Testing a bound from the variance for a quartic potential in two dimensions

(a) A particle in two dimensions has H = −∇² + V with V = r⁴/20 (ħ²/2m = 1). E₀ is its lowest energy. The ground state has no node, so work among radial states. Here ∇²ψ = ψ″ + ψ′/r, with weight r. The state ψ = φ = e^(−r²/3) has mean energy η and variance σ². Let C = η − σ. Prove or refute the claim E₀ ≥ C.
(b) A particle in two dimensions has H = −∇² + V with V = r⁴/20 (ħ²/2m = 1). E₀ is its lowest energy with angular momentum ℓ = 1. Writing ψ = re^(iθ)f(r) makes f a radial function in 4 dimensions, with ∇²f = f″ + 3f′/r and weight r³. The state f = φ = e^(−r²/3) has mean energy η and variance σ². Let C = η − σ. Prove or refute the claim E₀ ≥ C.
(c) A particle in two dimensions has H = −∇² + V with V = r⁴/20 (ħ²/2m = 1). E₀ is its lowest energy with angular momentum ℓ = 2. Writing ψ = r²e^(2iθ)f(r) makes f a radial function in 6 dimensions, with ∇²f = f″ + 5f′/r and weight r⁵. The state f = φ = e^(−3r²/8) has mean energy η and variance σ². Let C = η − σ. Prove or refute the claim E₀ ≥ C.

Bounds are rounded outwards (lower ones down, upper ones up), energy variances are rounded up, and in the proof C is rounded towards E₀. Gaps and percentages come from the rounded numbers as printed.

(a) For ψ = φ = e^(−r²/3), (H − 4/3)ψ = (r⁴/20 − 4r²/9)φ. Averaging over the normalized φ², ⟨rⁿ⁺²⟩/⟨rⁿ⟩ = 3(n + 2)/4, so ⟨r²⟩ = 3/2, ⟨r⁴⟩ = 9/2, ⟨r⁶⟩ = 81/4 and ⟨r⁸⟩ = 243/2. Then
  (ψ, (H − 4/3)ψ) = ⟨r⁴/20 − 4r²/9⟩ = 9/40 − 2/3 = −53/120
  ‖(H − 4/3)ψ‖² = ⟨r⁸/400 − 2r⁶/45 + 16r⁴/81⟩ = 243/800 − 9/10 + 8/9 = 2107/7200
so η = 4/3 − 53/120 = 107/120 and σ² = 2107/7200 − (53/120)² = 281/2880. So C = 107/120 − √(281/2880) < 0.580. Some point of the spectrum lies within σ of η, but it need not be the lowest.

For real W(r), integrating ‖ψ′ + Wψ‖² by parts gives H = A†A + U, with A = d/dr + W and U = V + div W − W², where div W = W′ + W/r (it is enough to treat ψ that vanish near r = 0). As A†A ≥ 0, E₀ ≥ inf U, and a number lies under U if the difference can be written with no negative term. With W = ar, U = r⁴/20 − a²r² + 2a, and inf U is largest near a = 0.464. For W = r/2,
  div W = 1 and W² = r²/4
  U = r⁴/20 − r²/4 + 1
  U − 11/16 = r⁴/20 − r²/4 + 5/16 = (1/20)(r² − 5/2)² ≥ 0
so E₀ ≥ 11/16 > 0.687. That exceeds C, so the claim is true here. From above, E₀ ≤ η.

So 0.687 ≤ E₀ ≤ 0.892, a gap of 24% of the zero-point energy. Numerically (uncertified) E₀ ≈ 0.8638. On the same scale the lower bound misses it by 20%, and the upper by 3.3%. C ≈ 0.5793 lies below the numerical E₀ by 33% of that scale. The next level in this sector is near 3.51, against η ≈ 0.892.

(b) For f = φ = e^(−r²/3), (H − 8/3)f = (r⁴/20 − 4r²/9)φ. Averaging over the normalized φ², ⟨rⁿ⁺²⟩/⟨rⁿ⟩ = 3(n + 4)/4, so ⟨r²⟩ = 3, ⟨r⁴⟩ = 27/2, ⟨r⁶⟩ = 81 and ⟨r⁸⟩ = 1215/2. Then
  (f, (H − 8/3)f) = ⟨r⁴/20 − 4r²/9⟩ = 27/40 − 4/3 = −79/120
  ‖(H − 8/3)f‖² = ⟨r⁸/400 − 2r⁶/45 + 16r⁴/81⟩ = 243/160 − 18/5 + 8/3 = 281/480
so η = 8/3 − 79/120 = 241/120 and σ² = 281/480 − (79/120)² < 0.153. Exactly, σ² = 2189/14400, so C = 241/120 − √(2189/14400) < 1.619.

For real W(r), integrating ‖f′ + Wf‖² by parts gives H = A†A + U, with A = d/dr + W and U = V + div W − W², where div W = W′ + 3W/r (it is enough to treat f that vanish near r = 0). With W = ar, U = r⁴/20 − a²r² + 4a, and inf U is largest near a = 0.585. For W = 3r/5,
  div W = 12/5 and W² = 9r²/25
  U = r⁴/20 − 9r²/25 + 12/5
  U − 7/4 = r⁴/20 − 9r²/25 + 13/20 = (1/20)(r² − 18/5)² + 1/500 ≥ 0
so E₀ ≥ 7/4 = 1.75. That exceeds C, so the claim is true here. From above, E₀ ≤ η.

So 1.750 ≤ E₀ ≤ 2.009, a gap of 13% of the height above the bottom of the well. Numerically (uncertified) E₀ ≈ 1.9873. On the same scale the lower bound misses it by 12%, and the upper by 1.1%. C ≈ 1.6184 lies below the numerical E₀ by 19% of that scale. The next level in this sector is near 5.09, against η ≈ 2.01.

(c) For f = φ = e^(−3r²/8), (H − 9/2)f = (r⁴/20 − 9r²/16)φ. Averaging over the normalized φ², ⟨rⁿ⁺²⟩/⟨rⁿ⟩ = 2(n + 6)/3, so ⟨r²⟩ = 4, ⟨r⁴⟩ = 64/3, ⟨r⁶⟩ = 1280/9 and ⟨r⁸⟩ = 10240/9. Then
  (f, (H − 9/2)f) = ⟨r⁴/20 − 9r²/16⟩ = 16/15 − 9/4 = −71/60
  ‖(H − 9/2)f‖² = ⟨r⁸/400 − 9r⁶/160 + 81r⁴/256⟩ = 128/45 − 8 + 27/4 = 287/180
so η = 9/2 − 71/60 = 199/60 and σ² = 287/180 − (71/60)² = 233/1200. So C = 199/60 − √(233/1200) = 199/60 − √699/60 < 2.877.

For real W(r), integrating ‖f′ + Wf‖² by parts gives H = A†A + U, with A = d/dr + W and U = V + div W − W², where div W = W′ + 5W/r (it is enough to treat f that vanish near r = 0). With W = ar, U = r⁴/20 − a²r² + 6a, and inf U is largest near a = 0.669. For W = 2r/3,
  div W = 4 and W² = 4r²/9
  U = r⁴/20 − 4r²/9 + 4
  U − 244/81 = r⁴/20 − 4r²/9 + 80/81 = (1/20)(r² − 40/9)² ≥ 0
so E₀ ≥ 244/81 > 3.012. That exceeds C, so the claim is true here. From above, E₀ ≤ η.

So 3.012 ≤ E₀ ≤ 3.317, a gap of 9.3% of the height above the bottom of the well. Numerically (uncertified) E₀ ≈ 3.2891. On the same scale the lower bound misses it by 8.4%, and the upper by 0.85%. C ≈ 2.8760 lies below the numerical E₀ by 13% of that scale. The next level in this sector is near 6.75, against η ≈ 3.32.